A moment bootstrap for the extended Hubbard model of poly(vinylidene oxide)

An infinite chain of C2H2O units is modelled by one π orbital on each of the sites A, B (carbon); C (two-coordinate oxygen). Each cell's bonds, with the far end's cell offset in brackets, are of two types:
  α: A–B, with t = 2.6
  β: A–C, C–A(1), with t = 1.8
Coordination numbers are 3 for A, 1 for B, and 2 for C.

  H = Σ_bonds [−t T_ij + V q_i q_j] + Σ_sites [(U/2) q_i² + ε q_i],

with T_ij = Σ_σ (c†_iσ c_jσ + h.c.) and q_i = n_i − Z_i. Here V = 1 and U = 5; ε = 0, Z = 1 on A and B; ε = −2, Z = 2 on C. Energies are in eV. There are n = 4/3 electrons per site, or 4 per cell, and e is the ground-state energy per site. Which families of operators raise the lower bound on e most?

Bounds on e are rounded outwards (lower ones down, upper ones up). Gaps and percentages come from the rounded bounds.

For any operators O_a, the matrix ⟨O_a† O_b⟩ is positive semidefinite. The expectation values (moments) of a ground state averaged over the symmetries of H obey this. So the least energy of all symmetric moments that do, and that have the given density, is a lower bound, which a sum of squares certifies. Sites are named by position, so B1 is site B of cell 1. The equations of motion
  [c↑(A1), H] = −1.8 [c↑(C0) + c↑(C1)] + 5(n↓(A1) − ½) c↑(A1) − 2.6 c↑(B1) + [q(C0) + q(B1) + q(C1)] c↑(A1),
  [c↑(B0), H] = −2.6 c↑(A0) + 5(n↓(B0) − ½) c↑(B0) + q(A0) c↑(B0),
  [c↑(C0), H] = −1.8 [c↑(A0) + c↑(A1)] − 7 c↑(C0) + 5(n↓(C0) − ½) c↑(C0) + [q(A0) + q(A1)] c↑(C0)
suggest which O to try.

Positive density matrices on single bonds, kept throughout, give e ≥ −1.805602. At that optimum the amplitudes g = ⟨c†_i↑ c_j↑⟩ around site A have Σg² = 0.413² + 2 × 0.234² ≈ 0.280, above Pauli's limit ⟨n↑⟩(1 − ⟨n↑⟩) = 0.502 × 0.498 ≈ 0.250. Operators are taken from windows: those of radius 0 to 2, counted in bonds, around the sites A0 C0 hold 2, 5 and 8 sites. Taking as O every c_i and c†_i in the largest window gives −1.607524. That optimum has Σg² = 0.414² + 2 × 0.157² ≈ 0.221. The site is empty, spin up, spin down or doubly occupied with probabilities 0.142, 0.3485, 0.3485 and 0.161, for which Cauchy–Schwarz allows 0.3485(√0.142 + √0.161)² ≈ 0.211, so no state has these moments. Adding b_iσ = (2n_i,−σ − 1)c_iσ gives −1.523894. With windows of radius 0, 1 and 2 this bound is −1.805602, −1.540135 and −1.523894.

Upper bounds come from trial states. Uncorrelated sites, filled at random so as to minimize just the on-site terms, have energy 0. A Hartree–Fock state with no appreciable local spins and about equal densities on equivalent sites gives e ≤ −1.358177. Matrix-product states of bond dimension 16 and 40 give e ≤ −1.468842 and −1.468910. A gap is the distance from a lower bound to −1.468910, relative to the energy 1.468910 gained over the uncorrelated sites.

Each round now tries every remaining family and keeps the best. One-site operators fill the window of radius 2, and the others that of radius 1, which has 4 bonds. Here a pair i, j is a bond; a triple i, j, k is any three connected sites; l is two bonds from i; ñ_i = n_i − 1; S is the spin. Adjoints and all spin components are included. The 3-site ρ is the density matrix of the sites A0 B0 C0, A0 C0 A1 and C0 A1 C1. A ground state also has ⟨[H, O]⟩ = 0, which is tried for number-conserving O of low degree whose equation needs no new moments. Each entry is the rise of the rounded lower bound, in percent of the distance 0.054984 from −1.523894 to the upper bound, and 0 stands for anything under 0.05.
family | new moments at first | round 1 | round 2 | round 3 | round 4 | round 5 | round 6
{n_i, n_i², S_i, c†_i c_j} | 106 | 58.0 | 5.5 | 0.4 | 0 | 0 | 0
{c_i c_i, c_i c_j} | 34 | 10.4 | 0 | 0.6 | 0 | 0 | 0
ñ_i c_j | 72 | 78.2 | kept | kept | kept | kept | kept
S_i c_j | 80 | 32.7 | 11.7 | 3.6 | kept | kept | kept
c†_i c_j c_j | 71 | 18.1 | 9.2 | 2.8 | 0.9 | kept | kept
S_i S_j | 12 | 0 | 0 | 0 | 0 | 0 | 0
ñ_i ñ_j | 8 | 0 | 0 | 0 | 0 | 0 | 0
S_i b_j | 80 | 21.1 | 6.7 | 2.1 | 0.5 | 0.1 | 0.1
c†_i c_j c_k | 285 | 15.0 | 14.9 | kept | kept | kept | kept
c_i c_j c_k | 58 | 0 | 0.1 | 0.7 | 0.1 | 0.1 | 0
ñ_i c_l | 82 | 2.4 | 8.4 | 2.0 | 0.6 | 0.4 | kept
S_i c_l | 95 | 7.0 | 4.3 | 2.3 | 0.8 | 0.4 | 0.3
3-site ρ | 168 | 57.2 | 6.9 | 2.3 | 0.3 | 0.1 | 0
⟨[H, O]⟩ = 0 | 0 | no equations | 0.6 | 0.4 | 0.1 | 0.1 | 0.3
Once ñ_i c_j is in, the gain from ñ_i c_l grows from 2.4% to 8.4%. Once c†_i c_j c_k is in, the gain from c_i c_j c_k grows from 0.1% to 0.7%. Most of what {n_i, n_i², S_i, c†_i c_j} offered in round 1 is also supplied by ñ_i c_j. Most of what 3-site ρ offered in round 1 is also supplied by ñ_i c_j.

In the ladder each row adds to those above it. The last columns are some uncertified means at one optimum. Sums and limits use their unrounded values.
added | moments | largest matrix | seconds for this solve alone | lower bound | gap | q_i² on C | q_i on C | T_ij on α | T_ij on β | q_i q_j on β | Σg² | its Cauchy–Schwarz limit
bonds only | 26 | 4 | <0.1 | −1.805602 | 23% | 0.232 | −0.224 | 1.650 | 0.938 | −0.172 | 0.280 | 0.222
c_i | 37 | 8 | <0.1 | −1.607524 | 9.4% | 0.161 | −0.161 | 1.656 | 0.628 | −0.161 | 0.221 | 0.211
b_i | 65 | 16 | 0.1 | −1.523894 | 3.7% | 0.137 | −0.135 | 1.720 | 0.530 | −0.116 | 0.220 | 0.227
ñ_i c_j | 137 | 24 | 0.1 | −1.480883 | 0.82% | 0.108 | −0.106 | 1.754 | 0.467 | −0.049 | 0.220 | 0.229
c†_i c_j c_k | 471 | 48 | 1 | −1.472689 | 0.26% | 0.104 | −0.101 | 1.766 | 0.458 | −0.036 | 0.221 | 0.229
S_i c_j | 569 | 56 | 2 | −1.470728 | 0.12% | 0.102 | −0.100 | 1.771 | 0.452 | −0.034 | 0.222 | 0.229
c†_i c_j c_j | 667 | 64 | 2 | −1.470218 | 0.089% | 0.102 | −0.099 | 1.773 | 0.451 | −0.033 | 0.222 | 0.229
ñ_i c_l | 796 | 72 | 3 | −1.469986 | 0.073% | 0.102 | −0.099 | 1.773 | 0.450 | −0.033 | 0.222 | 0.229
⟨[H, O]⟩ = 0 | 796 | 72 | 3 | −1.469823 | 0.062% | 0.101 | −0.098 | 1.774 | 0.449 | −0.033 | 0.222 | 0.229
all the others at once | 1302 | 88 | 8 | −1.469604 | 0.047% | 0.101 | −0.098 | 1.775 | 0.449 | −0.032 | 0.222 | 0.229

From the bound −1.469823 after round 6, leaving out c_i costs 0.003015; ñ_i c_j costs 0.001648; c†_i c_j c_k costs 0.001438; b_i costs 0.000839; S_i c_j costs 0.000529; ñ_i c_l costs 0.000347; c†_i c_j c_j costs 0.000344; ⟨[H, O]⟩ = 0 costs 0.000163.

Result: −1.469604 ≤ e ≤ −1.468910 eV, a gap of 0.047%. The best mean-field energy found, −1.358177, is too high by 0.110733 to 0.111427.